TM gap above band 1 of a square photonic crystal of round rods, with plane group p4mm

Light in the plane of an infinite crystal obeys −∇²E = (2πν)² εE, for the field perpendicular to the plane, where ν is 1 over the vacuum wavelength. The cell is spanned by perpendicular vectors of length 1. With centres in fractional coordinates, ε = 16 in a disc of radius 0.12 centred at (0, 0); ε = 16 in a disc of radius 0.18 centred at (1/2, 1/2); and ε = 1 elsewhere. Bound max ν₁(k) and min ν₂(k) over the Brillouin zone.

Bounds, including that on |k|, are rounded outwards (lower ones down, upper ones up). So are the percentages that bound gap/midgap, which come from the printed bounds on ν.

Wave vectors are listed in the reciprocal basis, so exp(2πi G·r) is periodic for integers G = (h, j), and |G|² = h² + j². The discs fill f = π×0.12² ≈ 0.04524 and π×0.18² ≈ 0.10179 of the cell. So ε has mean 3.205 and Fourier coefficients 15 × Σ f F S, where F = 2J₁(x)/x at x = 2π|G| × radius, and S is the mean of exp(−2πi G·r) over the centres. These are the first few, with each entry calculated from unrounded values:

G | G² | x | F | S | coefficient
(1, 0) | 1 | 0.75, 1.13 | 0.931, 0.848 | 1, −1 | −0.664
(1, 1) | 2 | 1.07, 1.60 | 0.864, 0.713 | 1, 1 | 1.675
(2, 0) | 4 | 1.51, 2.26 | 0.741, 0.483 | 1, 1 | 1.241
(2, 1) | 5 | 1.69, 2.53 | 0.684, 0.387 | 1, −1 | −0.127
(2, 2) | 8 | 2.13, 3.20 | 0.530, 0.164 | 1, 1 | 0.609
(3, 0) | 9 | 2.26, 3.39 | 0.483, 0.107 | 1, −1 | 0.164
(3, 1) | 10 | 2.38, 3.58 | 0.439, 0.059 | 1, 1 | 0.388

Write [g] for a function's matrix in the kept plane waves. Ritz's method, with [ε], gives upper bounds. By Cauchy–Schwarz, multiplication by a positive g is at least the operator that is [1/g]⁻¹ on those waves and 0 on the rest. Apply that to g = c − ε, with a constant c > 16. The omitted waves then decouple and see ε = c. So replacing [ε] by c − [1/g]⁻¹ gives lower bounds, so long as each omitted wave has |k + G|² ≥ cν².

For example, at k = (1/2, 0) keep the two waves with |k + G|² = 0.25, the next having 1.25. The better standing wave puts 0.1470 + 0.0443 of its square in the discs, so its Ritz value is ν² ≈ 0.25/(0.1913×16 + 0.8087×1), and ν₁ ≤ 0.255. For ν = 0.204, c ≈ 30.04, and the replacement's larger eigenvalue is c − 1/(0.1913×0.071225 + 0.8087×0.034435) ≈ 5.928, at most |k|²/ν² ≈ 6.007. So ν₁ ≥ 0.204 there.

Symmetry and time reversal leave 1/8 of the zone, a triangle with corners Γ = (0, 0), X = (1/2, 0) and M = (1/2, 1/2). There |k| ≤ 0.7072, so c = (least omitted |G| − 0.7072)²/0.37², rounded down, serves up to ν = 0.37. Where a coarse search puts the edges:

waves | next G² | c | ν₁ at M | ν₂ at X | time
13 | 5 | 17 | [0.204, 0.268] | [0.208, 0.294] | 6 ms
45 | 16 | 79.2 | [0.2579, 0.2604] | [0.2806, 0.2846] | 9 ms
137 | 45 | 263 | [0.25978, 0.26018] | [0.28341, 0.28414] | 44 ms
349 | 113 | 719 | [0.260048, 0.260135] | [0.28387, 0.28404] | 0.3 s

With 349 waves, the symmetry points and corners have:

k | vacuum ν² | ν₁ | ν₂
Γ | 0, 1 (×4) | [0.000, 0.001] | [0.347, 0.348]
X | 1/4 (×2) | [0.226, 0.227] | [0.283, 0.285]
M | 1/2 (×4) | [0.260, 0.261] | [0.332, 0.333]

The quadratic form is convex in k. So on a triangle, the top Ritz value in the centre's lowest state is greatest at a corner, and bounds ν₁ from above. Five triangles give ν₁ ≤ 0.2658:

corners | its ν there
Γ, X, (1/4, 1/4) | 0.0406, 0.2628, 0.1878
(1/4, 1/4), X, (1/2, 1/4) | 0.1988, 0.2374, 0.2577
(1/4, 1/4), (1/2, 1/4), (3/8, 3/8) | 0.1988, 0.2565, 0.2481
(3/8, 3/8), (1/2, 1/4), (1/2, 3/8) | 0.2500, 0.2462, 0.2579
(3/8, 3/8), (1/2, 3/8), M | 0.2527, 0.2568, 0.2658

For ν₂, take the lower-bound form, replace it by its tangent in k at the centre, and add a large penalty, of rank one, on its own lowest state there. The least eigenvalue is then at most ν₂², and concave in k, so it's least at a corner. Five triangles give ν₂ ≥ 0.2602:

corners | its ν there
Γ, (1/4, 0), (1/4, 1/4) | 0.3404, 0.3256, 0.3158
(1/4, 0), (3/8, 1/8), (1/4, 1/4) | 0.3244, 0.3048, 0.3206
(1/4, 0), X, (3/8, 1/8) | 0.3222, 0.2633, 0.3055
(1/4, 1/4), X, (1/2, 1/4) | 0.3108, 0.2602, 0.2934
(1/4, 1/4), (1/2, 1/4), M | 0.3004, 0.2977, 0.3197

Now bisect the worst cell repeatedly, each half keeping its parent's bound if that is better.

triangles | max ν₁ ≤ | min ν₂ ≥ | gap/midgap ≥ | time
1 + 1 | 0.3431 | 0.2431 | not proved | 84 ms
5 + 5 | 0.2658 | 0.2602 | not proved | 0.5 s
20 + 20 | 0.2602 | 0.2833 | 8.5% | 2.1 s
20 + 80 | 0.2602 | 0.2838 | 8.6% | 6.8 s

So 0.2602 < ν < 0.2838 has no TM mode. Conversely ν₁ ≥ 0.260048 at M and ν₂ ≤ 0.28404 at X, which encloses both edges and limits the ratio to 8.9%. Before rounding, the cutoff's uncertainty in those two levels makes up nearly all of the enclosures' combined width. Those two Ritz states hold 94% and 79% of their electric energy where ε = 16.

TE modes fill this gap: band 1 runs from 0 at Γ to above 0.369 at X.

With 145 waves and other sizes:

radius | max ν₁ | min ν₂
0.105, 0.165 | [0.273, 0.274] | [0.306, 0.309]
0.115, 0.175 | [0.263, 0.265] | [0.290, 0.292]
0.125, 0.185 | [0.255, 0.257] | [0.275, 0.277]
0.135, 0.195 | [0.247, 0.249] | [0.262, 0.264]

Raising ε anywhere lowers every frequency, so 0.265 < ν < 0.275 stays free of TM modes even if each radius errs independently by up to 0.005.